A Peierls distortion of the Hubbard model on the diamond chain at n = 1/2

Spin-½ electrons move on an infinite one-dimensional lattice with sites A, B, C, D, E and F in each cell. Each cell's bonds, with the far end's cell offset in brackets, are A–B, A–C, B–D, C–D, D–E, D–F, E–A(1), F–A(1). Coordination numbers are 4 for A and D, and 2 for B, C, E and F.

  H = −Σ_bonds t T_ij + Σ_sites U d_i,

with T_ij = Σ_σ (c†_iσ c_jσ + h.c.), n_i = n_i↑ + n_i↓ and d_i = n_i↑ n_i↓. Here t = 1 and U = 2. There are n = 1/2 electrons per site, or 3 per cell, and e is the ground-state energy per site. A static distortion multiplies t by 1 + u on A–B, A–C, E–A(1) and F–A(1), and by 1 − u on B–D, C–D, D–E and D–F, at an elastic cost Ku² per site, with |u| ≤ 1. For which K does the minimum of Φ = e(u) + Ku² provably lie at u ≠ 0, and where?

Bounds on e, Φ and |u| are rounded outwards (lower ones down, upper ones up), and the limits on K down. Gaps come from the printed numbers.

Lower bounds come from Anderson's argument. In a symmetry-averaged state equivalent terms have equal means, so one cell of H − μ Σ n_i has the same mean as any cluster operator h with the same total coefficient for each type of term. That mean is at least the lowest level of h over all particle numbers. The equivalent sites are A ~ D and B ~ C ~ E ~ F. At u ≠ 0 only the symmetries that keep the distortion count, so some types split. The coefficients are optimized on the sites A0 B0 C0 D0, and then on A0 B0 C0 D0 E0 F0 A1 B1, there with T_ij and S_i·S_j allowed on further pairs (S_i the spin at i), in 6 s a point. Sites are named by position, so B1 is site B of cell 1. Upper bounds are from matrix-product states of bond dimension up to 56. The gap between the two is given relative to the energy 0.995 that the undistorted trial state gains over uncorrelated sites, filled at random so as to minimize just the on-site terms. These have energy 0.

At u = 0, with sites numbered from 1 as listed, the coefficients on four sites, at μ = 0.27, round to
  h = −8(T_12 + T_13 + T_24 + T_34)/4 + 4(d_1 + d_4)/2 + 8(d_2 + d_3)/2 − 0.54(n_1 + n_4)/2 − 1.08(n_2 + n_3)/2.
With 0, 1, 2, … electrons the lowest levels are about 0.00, −4.41, −8.222, −8.03, −7.78, −6.38, −3.97, 2.07, 8.76. The proved minimum gives e ≥ [−8.2218 + 0.27 × 3]/6 ≥ −1.236.

At u = 0.5, the coefficients on four sites, at μ = −0.03, round to
  h = −6(T_12 + T_13)/2 − 2(T_24 + T_34)/2 + 2 d_1 + 8(d_2 + d_3)/2 + 2 d_4 + 0.03 n_1 + 0.12(n_2 + n_3)/2 + 0.03 n_4.
The levels are about 0.00, −4.43, −8.100, −7.89, −6.99, −5.08, −2.13, 4.73, 12.36. The proved minimum gives e ≥ [−8.0998 − 0.03 × 3]/6 ≥ −1.365.

The table's other lower bounds, including all those on 8 sites, come from separate certificates that are not shown. Unless stated otherwise, what follows uses the better lower bound in each row.
u | lower bound, 4 sites | lower bound, 8 sites | upper bound | gap
0 | −1.236 | −1.046 | −0.995 | 5.1%
0.1 | −1.241 | −1.083 | – | –
0.2 | −1.256 | −1.095 | −1.006 | 8.9%
0.3 | −1.282 | −1.115 | −1.019 | 9.6%
0.4 | −1.319 | −1.140 | −1.036 | 10%
0.5 | −1.365 | −1.173 | −1.059 | 11%
0.6 | −1.422 | −1.212 | −1.085 | 13%
0.8 | −1.565 | −1.307 | −1.149 | 16%
1 | −1.739 | −1.433 | – | –

The lattice distorts if some trial state has Φ below the lower bound at u = 0:
  u = 0.2: −1.006 is too high
  u = 0.3: −1.019 is too high
  u = 0.4: −1.036 is too high
  u = 0.5: (−1.046 + 1.059)/0.5² proves it for K < 0.052
  u = 0.6: (−1.046 + 1.085)/0.6² proves it for K < 0.108
  u = 0.8: (−1.046 + 1.149)/0.8² proves it for K < 0.160
So u ≠ 0 for every K < 0.160. The bound from four sites would prove nothing. If the trial energy at u = 0 were exact, the limit would be 0.275.

A symmetry reverses u, and e is concave in u since H is linear in it. So between grid points e lies above the chords of the lower bounds. At K = 0.13 the best trial state has Φ ≤ −1.149 + 0.13 × 0.8² ≤ −1.065.
range of u | slope of the chord | Φ is at least | verdict
0 to 0.1 | −0.37 | −1.082 | possible
0.1 to 0.2 | −0.12 | −1.090 | possible
0.2 to 0.3 | −0.2 | −1.104 | possible
0.3 to 0.4 | −0.25 | −1.120 | possible
0.4 to 0.5 | −0.33 | −1.141 | possible
0.5 to 0.6 | −0.39 | −1.166 | possible
0.6 to 0.8 | −0.475 | −1.224 | possible
0.8 to 1 | −0.63 | −1.303 | possible
Solving for the crossings, and rounding outwards, leaves 0.05 ≤ |u| ≤ 1.

At K = 0.089, u = 0.8 gives Φ ≤ −1.092, which leaves 0.2 ≤ |u| ≤ 1. At K = 0.3, u = 0 gives Φ ≤ −0.995, which leaves every u. At K = 0.8, u = 0 gives Φ ≤ −0.995, which leaves |u| ≤ 0.45.